Li²⁺ in a spherical cavity with a metal wall: local-energy bounds

In atomic units, H = −½∇² − 3/r + 3 − 0.5/(1 − r²) acts in the 3D continuum region r < 1, with ψ = 0 at r = 1. The last two terms are the potentials of the charge that the nucleus and the electron induce on the grounded wall. Bound E, the lowest level with ℓ = 0, from both sides. Levels are counted within that sector.

Bounds are rounded outwards (lower ones down, upper ones up). Gaps come from the printed numbers.

Put r = x and write the radial function as f(x). On 0 < x < 1,
  Hf = [−(x − x³)f″ − (2 − 2x²)f′ − (6 − 5x − 6x² + 6x³)f]/(2x − 2x³).
The boundary condition is f(1) = 0. If f > 0 inside, E lies between the extremes of the local energy e = Hf/f (Barta). For e to stay finite, f needs f′(0) = −3f(0) (the cusp) and f″(1) = −(3/2)f′(1).

For f = a₀ + a₁x + a₂x² + a₃x³ that means 3a₀ + a₁ = 0, a₀ + a₁ + a₂ + a₃ = 0 and 3a₁ + 10a₂ + 21a₃ = 0, so f = 1 − 3x + 3x² − x³ = (1 − x)(1 − 2x + x²). It has a multiple zero at an end, and gives no two-sided bound.

Degree 5 allows:
  f = (1 − x)(18 − 36x + 38x² − 21x³ + 5x⁴) = 18 − 54x + 74x² − 59x³ + 26x⁴ − 5x⁵,
  f′ = −54 + 148x − 177x² + 104x³ − 25x⁴,
  f″ = 148 − 354x + 312x² − 100x³,
  (2x − 2x³)·Hf = −30x − 6x² + 216x³ − 241x⁴ − 118x⁵ + 335x⁶ − 186x⁷ + 30x⁸,
  e = (−30 − 66x + 114x² + 53x³ − 126x⁴ + 30x⁵)/(36 − 36x + 4x² + 34x³ − 32x⁴ + 10x⁵).
Expand both polynomials in x^j(1 − x)^(5 − j):
j | numerator | denominator | ratio
0 | −30 | 36 | −0.83
1 | −216 | 144 | −1.50
2 | −450 | 220 | −2.05
3 | −301 | 190 | −1.58
4 | −92 | 84 | −1.10
5 | −25 | 16 | −1.56
The denominators are positive, so f has no other zero and e is a weighted mean of the ratios. Rows 2 and 0 prove −2.05 ≤ E ≤ −0.83. Subdivision sharpens that to −1.62 ≤ E ≤ −0.83, with e least near x = 0.48.

Degree 8 does better:
  f = (1 − x)(282 − 564x + 655x² − 512x³ + 299x⁴ − 127x⁵ + 36x⁶ − 5x⁷) = 282 − 846x + 1219x² − 1167x³ + 811x⁴ − 426x⁵ + 163x⁶ − 41x⁷ + 5x⁸,
  f′ = −846 + 2438x − 3501x² + 3244x³ − 2130x⁴ + 978x⁵ − 287x⁶ + 40x⁷,
  f″ = 2438 − 7002x + 9732x² − 8520x³ + 4890x⁴ − 1722x⁵ + 280x⁶,
  (2x − 2x³)·Hf = −828x + 2460x² − 2577x³ + 465x⁴ + 1669x⁵ − 1724x⁶ + 125x⁷ + 1003x⁸ − 839x⁹ + 276x¹⁰ − 30x¹¹,
  e = (−828 + 804x − 141x² − 621x³ + 568x⁴ + 33x⁵ − 377x⁶ + 216x⁷ − 30x⁸)/(564 − 564x + 182x² + 286x³ − 426x⁴ + 344x⁵ − 182x⁶ + 62x⁷ − 10x⁸).
Expand both polynomials in x^j(1 − x)^(8 − j):
j | numerator | denominator | ratio
0 | −828 | 564 | −1.46809
1 | −5820 | 3948 | −1.47416
2 | −17697 | 12026 | −1.47156
3 | −30951 | 21118 | −1.46562
4 | −34472 | 23474 | −1.46852
5 | −24953 | 16984 | −1.46921
6 | −11495 | 7832 | −1.46770
7 | −3114 | 2112 | −1.47443
8 | −376 | 256 | −1.46875
Rows 7 and 3, rounded outwards, prove −1.47444 ≤ E ≤ −1.46562. Subdivision sharpens that to −1.47106 ≤ E ≤ −1.46808, with e least near x = 0.16.

The next level in the sector is Δ ≈ 13.5 higher. Polynomials fitted to flatten e about a numerical solution's energy, checked exactly, give:
degree | lower | upper | gap/Δ | seconds
5 | −1.72 | −1.13 | 0.044 | 0.006
7 | −1.4733 | −1.4662 | 5.3e-4 | 0.01
9 | −1.4697334 | −1.4697254 | 5.9e-7 | 0.02

At E ≈ −1.470 the eigenfunction's series begins 1 − 3x + 4.32x² − 4.15x³ + 2.91x⁴ − 1.58x⁵, and f/282 begins 1 − 3x + 4.32x² − 4.14x³ + 2.88x⁴ − 1.51x⁵. The printed f of degree 8 has ⟨r⟩ ≈ 0.3895, against 0.3895 for the eigenfunction (both uncertified). Its bounds are 2.2e-4 Δ apart, while its mean energy is only 2.2e-9 Δ above E (from unrounded values).

Local-energy bounds on the lowest level at four values of ℓ:
ℓ | lower | upper
0 | −1.470 | −1.469
1 | 6.469 | 6.470
2 | 13.627 | 13.628
3 | 21.702 | 21.703
So E lies below every level of ℓ = 1, 2 and 3.